Bounds on ground-state correlations in the Hubbard model with correlated hopping on the dice lattice at n = 1

Spin-½ electrons move on an infinite two-dimensional lattice with sites A, B and C in each cell. Each cell's bonds, with the far end's cell offset in brackets, are A–B, B–A(1,0), C–A(1,0), B–A(0,1), C–A(0,1), C–A(1,1). Coordination numbers are 6 for A, and 3 for B and C.

  H = Σ_bonds [−t T_ij + κ(X_ij + X_ji)] + Σ_sites U d_i,

with T_ij = Σ_σ (c†_iσ c_jσ + h.c.), n_i = n_i↑ + n_i↓, d_i = n_i↑ n_i↓ and X_ij = Σ_σ (c†_iσ c_jσ + h.c.) n_i,−σ. Here t = 1, κ = 0.4 and U = 10. There is n = 1 electron per site, and e is the ground-state energy per site. What can be proved about ⟨d(B00)⟩ and ⟨T(A00,B00)⟩ and about other local means, in any ground state averaged over the translations and point symmetries of H? Sites are named by position, so B10 is site B of cell (1,0).

Bounds and proved ranges are rounded outwards (lower ends down, upper ends up), and a tiny safety margin can shift even round values. Percentages and ratios come from the printed numbers.

Averaging also over spin rotations changes none of the means bounded here. The state's expectation values (moments) have the given density, and obey four more kinds of constraint. Minimizing and maximizing a mean over all symmetric moments that do so is a semidefinite program, whose dual certifies the range.

Positivity: ⟨O†O⟩ ≥ 0 for every O on one bond, and for all linear combinations of the following. Operators are taken from windows: those of radius 0 to 2, counted in bonds, around the sites A00 B00 hold 2, 9 and 20 sites. The largest supplies c_i; b_i. That of radius 1 supplies S_i; {n_i, n_i²}; c_i c_i; c†_i c_j; c_i c_j; ñ_i c_j; S_i c_j; c†_i c_j c_j. Here a pair i, j is a bond; ñ_i = n_i − 1; b_iσ = (2n_i,−σ − 1)c_iσ; S is the spin. Adjoints and all spin components are included. Positivity is also imposed for all O on the sites B00 C00 A01 A10. These involve 837 moments and give e ≥ −0.1876.

Energy: a ground state lies below every trial state. Uncorrelated sites, filled at random so as to minimize just the on-site terms, have energy 0. A Hartree–Fock state (local spins up to 0.49, a net spin of 0.17 per site) gives e ≤ −0.1412. Separate strips holding 5/6 of the bonds, in matrix-product states of bond dimension 120, give e ≤ −0.1370. So the moments' energy is held below −0.1412.

Stationarity: ⟨[H, O]⟩ = 0 for every number-conserving O. A search among O of low degree gave six independent equations with no new moments, raising the bound to −0.1866. An example follows. We write S_ij = ½ c†_i σ c_j + h.c. (σ being the Pauli matrices) and R_kij = c†_k↑ c†_k↓ (c_i↓ c_j↑ + c_j↓ c_i↑) + h.c.
O = Σ_σ c†_iσ c_jσ − h.c., with i = B11, j = A11, gives after merging equivalent terms
  −2⟨n(A11)⟩ + 1.6⟨d(A11)⟩ + 2⟨n(B11)⟩ − 1.6⟨d(B11)⟩ − 10⟨X(A11,B11)⟩ + 10⟨X(B11,A11)⟩ − 2⟨T(A11,A12)⟩ + 0.8⟨X(A11,A12)⟩ + 2⟨T(B01,B11)⟩ − 0.8⟨X(B01,B11)⟩ + 2⟨T(C01,B11)⟩ − 0.8⟨X(C01,B11)⟩ + ⟨T(C00,B11)⟩ − 0.4⟨X(C00,B11)⟩ + 0.4⟨n(B11) T(A11,A12)⟩ − 1.6⟨S(B11)·S(A11,A12)⟩ + 0.8⟨R(B11,A11,A12)⟩ − 0.4⟨n(A11) T(B01,B11)⟩ + 1.6⟨S(A11)·S(B01,B11)⟩ − 0.8⟨R(A11,B01,B11)⟩ − 0.4⟨n(A11) T(C01,B11)⟩ + 1.6⟨S(A11)·S(C01,B11)⟩ − 0.8⟨R(A11,C01,B11)⟩ − 0.2⟨n(A11) T(C00,B11)⟩ + 0.8⟨S(A11)·S(C00,B11)⟩ − 0.4⟨R(A11,C00,B11)⟩ = 0.
Without stationarity, the moments found at the lowest and highest ⟨d(B00)⟩ make it −1.06 and 0.92.

Stability: the state is a ground state of H − μN for some chemical potential μ, so ⟨O†[H − μN, O]⟩ ≥ 0. This is imposed for linear combinations of one-site operators from the window of radius 1. Since μ is unknown, they have to conserve N. For Hermitian O it is the sum rule ⟨[O, [H, O]]⟩ ≥ 0, and with Y_ij = Σ_σ (c†_iσ c_jσ + h.c.)(n_i,−σ − n_j,−σ)²:
  O = d(B00) gives −0.6⟨X(A00,B00)⟩ + 1.2⟨X(B00,A00)⟩ + 0.6⟨Y(A00,B00)⟩ ≥ 0;
  O = n(B00) gives 3⟨T(A00,B00)⟩ − 1.2⟨X(A00,B00)⟩ − 1.2⟨X(B00,A00)⟩ ≥ 0.

The table has the proved ranges as constraints are added, and then as some are weakened again.
constraints | ⟨d(B00)⟩ | ⟨T(A00,B00)⟩ | seconds
single bonds and energy | 0.0000 to 0.2749 | 0.121 to 1.990 | <0.1
positivity and energy | 0.0013 to 0.0443 | 0.157 to 0.457 | 9
+ stationarity | 0.0078 to 0.0321 | 0.209 to 0.390 | 9
+ stability | 0.0078 to 0.0321 | 0.209 to 0.390 | 9
no energy ceiling | 0.0000 to 0.6910 | −0.001 to 0.658 | 7
no energy ceiling and no stability | 0.0000 to 0.7365 | −0.657 to 0.658 | 8
For ⟨d(B00)⟩, stationarity narrows the range by 43%. With no ceiling it is 28 times as wide, and there stability cuts 6.2% of the range. For ⟨T(A00,B00)⟩, stationarity narrows the range by 40%. With no ceiling it is 3.6 times as wide, and there stability cuts 50% of the range.

With all constraints, and P_ij = c†_i↑ c†_i↓ c_j↓ c_j↑ + h.c., the proved ranges are these, beside uncertified values.
mean | bonds apart | proved range | best trial state
⟨n(A00)⟩ | 0 | 0.976 to 1.020 | 0.999
⟨n(B00)⟩ | 0 | 0.990 to 1.012 | 1.000
⟨d(B00)⟩ | 0 | 0.0078 to 0.0321 | 0.0104
⟨d(A00)⟩ | 0 | 0.014 to 0.063 | 0.020
⟨T(A00,B00)⟩ | 1 | 0.209 to 0.390 | 0.231
⟨T(A00,A01)⟩ | 2 | −0.237 to 0.197 | −0.0003
⟨T(B00,B10)⟩ | 2 | −0.197 to 0.188 | 0.0002
⟨S(A00)·S(B00)⟩ | 1 | −0.339 to −0.120 | −0.240
⟨S(A00)·S(A01)⟩ | 2 | −0.277 to 0.239 | 0.230
⟨S(C00)·S(B11)⟩ | 2 | −0.597 to 0.250 | 0.240
⟨S(B00)·S(B10)⟩ | 2 | −0.299 to 0.250 | 0.240
⟨n(A00) n(B00)⟩ | 1 | 0.968 to 1.008 | 0.993
⟨n(A00) n(A01)⟩ | 2 | 0.937 to 1.074 | 0.999
⟨n(B00) n(B10)⟩ | 2 | 0.972 to 1.049 | 1.001
⟨n(C00) n(B10)⟩ | 2 | 0.971 to 1.042 | 1.000
⟨P(A00,B00)⟩ | 1 | −0.001 to 0.019 | 0.007

The sign of the spin correlation is antiferromagnetic for ⟨S(A00)·S(B00)⟩, and left open for ⟨S(A00)·S(A01)⟩, ⟨S(C00)·S(B11)⟩ and ⟨S(B00)·S(B10)⟩. The energy itself is known to 32% of the 0.1412 gained over the uncorrelated sites: −0.1866 ≤ e ≤ −0.1412.